Weighted Anderson clusters for the spin-½ Heisenberg branched chain

Each cell n ∈ ℤ has spins aₙ, bₙ and cₙ of length ½ (ħ = 1), and

H = Σₙ [−aₙ·cₙ − cₙ·aₙ₊₁ + 0.25 aₙ·bₙ].

Bound the ground-state energy per cell, e, by sharing each coupling among its copies in a finite cluster, equally and then optimally.

Gaps and percentage ranges come from the printed, rounded bounds, and the ranges are rounded outwards (lower ends down, upper ends up).

If the translates of K add up to H, then e is at least K's lowest level. All bounds are verified and rounded outwards. On the consecutive sites c₁, a₂, b₂, c₂ (written c₁…c₂), equal shares give

K = −a₂·c₂ − c₁·a₂ + (1/4) a₂·b₂.

For total spin 1, with c₁ + a₂ and c₁ + a₂ + b₂ of lengths (0, ½), (1, ½) or (1, 3/2), the matrix is [[3/4, −√3/48, −√6/6], [−√3/48, −13/24, √2/6], [−√6/6, √2/6, 11/48]]. The sectors of K begin at −0.1875 for total spin 0 (2 multiplets), (3 − 2√41)/16 ≈ −0.613 for 1 (3) and −0.4375 for 2 (1). So e ≥ −0.613.

On a₁…c₂, equal shares give

K = −(1/2) (a₁·c₁ + a₂·c₂) − c₁·a₂ + (1/8) (a₁·b₁ + a₂·b₂).

The sectors of K begin at −0.397 for total spin 0 (5 multiplets), −0.6121 for 1 (9), −0.536 for 2 (5) and −0.4375 for 3 (1). So e ≥ −0.613.

The lowest multiplet has ⟨a₁·c₁⟩ = 0.232 and ⟨a₂·c₂⟩ = 0.246; ⟨a₁·b₁⟩ = −0.56 and ⟨a₂·b₂⟩ = −0.45. To first order, moving part of a positive coupling to a copy with a higher mean, or of a negative coupling to a copy with a lower mean, raises the level. Optimizing and rounding gives

K = −0.5 a₁·c₁ − 0.5 a₂·c₂ − c₁·a₂ + 0.05 a₁·b₁ + 0.2 a₂·b₂.

The sectors of K begin at −0.423 for total spin 0, −0.60801 for 1, −0.574 for 2 and −0.4375 for 3. So e ≥ −0.609.

Matrix-product states of bond dimension χ give e ≤ −0.58999 (χ = 2), −0.5970 (χ = 4) and −0.5975 (χ = 8 to 48). For 13 of the 30 clusters tried, picked by their results, the table has the lower bound with equal shares, that level's total spin, and the bound with optimized shares. A gap is the distance to −0.5975 as a fraction of |e| ≈ 0.5975.

cluster | spins | states | equal shares | total spin | gap | optimized | gap | time
c₁…c₂ | 4 | 16 | −0.613 | 1 | 2.6% | −0.613 | 2.6% | 0.01 s
c₁…a₃ | 5 | 32 | −0.611 | 3/2 | 2.3% | −0.610 | 2.1% | 0.01 s
a₁…c₂ | 6 | 64 | −0.613 | 1 | 2.6% | −0.609 | 1.9% | 0.02 s
c₁…c₃ | 7 | 128 | −0.6056 | 3/2 | 1.4% | −0.6042 | 1.1% | 0.02 s
c₁…a₄ | 8 | 256 | −0.6055 | 2 | 1.3% | −0.6034 | 0.99% | 0.08 s
a₁…c₃ | 9 | 512 | −0.6067 | 3/2 | 1.5% | −0.6025 | 0.84% | 0.1 s
a₁…a₄ | 10 | 1024 | −0.6071 | 2 | 1.6% | −0.6019 | 0.74% | 0.2 s
b₁…b₄ | 10 | 1024 | −0.6067 | degenerate | 1.5% | −0.6025 | 0.84% | 0.2 s
c₁…c₄ | 10 | 1024 | −0.6030 | 2 | 0.92% | −0.6011 | 0.60% | 0.1 s
c₁…a₅ | 11 | 2048 | −0.6033 | 5/2 | 0.97% | −0.6009 | 0.57% | 0.3 s
a₁…c₄ | 12 | 4096 | −0.6042 | 2 | 1.1% | −0.6004 | 0.49% | 0.6 s
c₁…c₅ | 13 | 8192 | −0.6016 | 5/2 | 0.69% | −0.5998 | 0.38% | 1 s
c₁…a₆ | 14 | 16384 | −0.6020 | 3 | 0.75% | −0.5997 | 0.37% | 7 s

So −0.5997 ≤ e ≤ −0.5975. The lower bound comes from the row c₁…a₆, whose shares are listed below. Optimized, c₁…c₄ already beats the −0.6016 of 13 spins with equal shares. The cluster b₁…b₄, which cuts a₁·c₁, a₁·b₁ on the left and a₄·c₄ on the right, leaves an optimized gap of 0.0050, which is 1.4 times the 0.0036 of c₁…c₄, which cuts a₁·c₁ on the left and c₄·a₅ on the right. On c₁…a₅ optimizing gains 0.0024. With the rest kept equal, reweighting aₙ·cₙ and cₙ·aₙ₊₁ alone recovers 78% of the unrounded gain; aₙ·bₙ alone, 2% (separate gains need not add up).

On c₁…a₆, the rounded shares below, listed from left to right, prove e ≥ −0.5997. At the optimum, some state of the lowest level gives all copies of a term one mean. The means are uncertified.

term | copies' means at equal shares | new shares | common mean at the optimum | trial state
aₙ·cₙ | 0.24, 0.24, 0.24, 0.24 | −0.21, −0.38, −0.31, −0.1 | 0.241 | 0.241
cₙ·aₙ₊₁ | 0.25, 0.24, 0.24, 0.24, 0.25 | −0.06, −0.29, −0.39, −0.24, −0.02 | 0.241 | 0.241
aₙ·bₙ | −0.49, −0.48, −0.48, −0.47 | 0.03, 0.09, 0.09, 0.04 | −0.468 | −0.466

The classical energy is −0.5625, so fluctuations deepen it by 6.2 to 6.7%. Linear spin-wave theory gives −0.5896, above [−0.5997, −0.5975].

With coupling J on aₙ·bₙ, the cluster a₁…c₂ has these rounded best shares. The upper bounds use χ ≤ 16.

J | equal-share bound | shares of aₙ·cₙ | aₙ·bₙ | e ≥ | e ≤
0.125 | −0.5520 | −0.58, −0.42 | 0.02, 0.105 | −0.5508 | −0.5432
0.375 | −0.678 | −0.45, −0.55 | 0.05, 0.325 | −0.671 | −0.658
0.5 | −0.748 | −0.4, −0.6 | 0.1, 0.4 | −0.738 | −0.724
0.75 | −0.896 | −0.3, −0.7 | 0.1, 0.65 | −0.879 | −0.867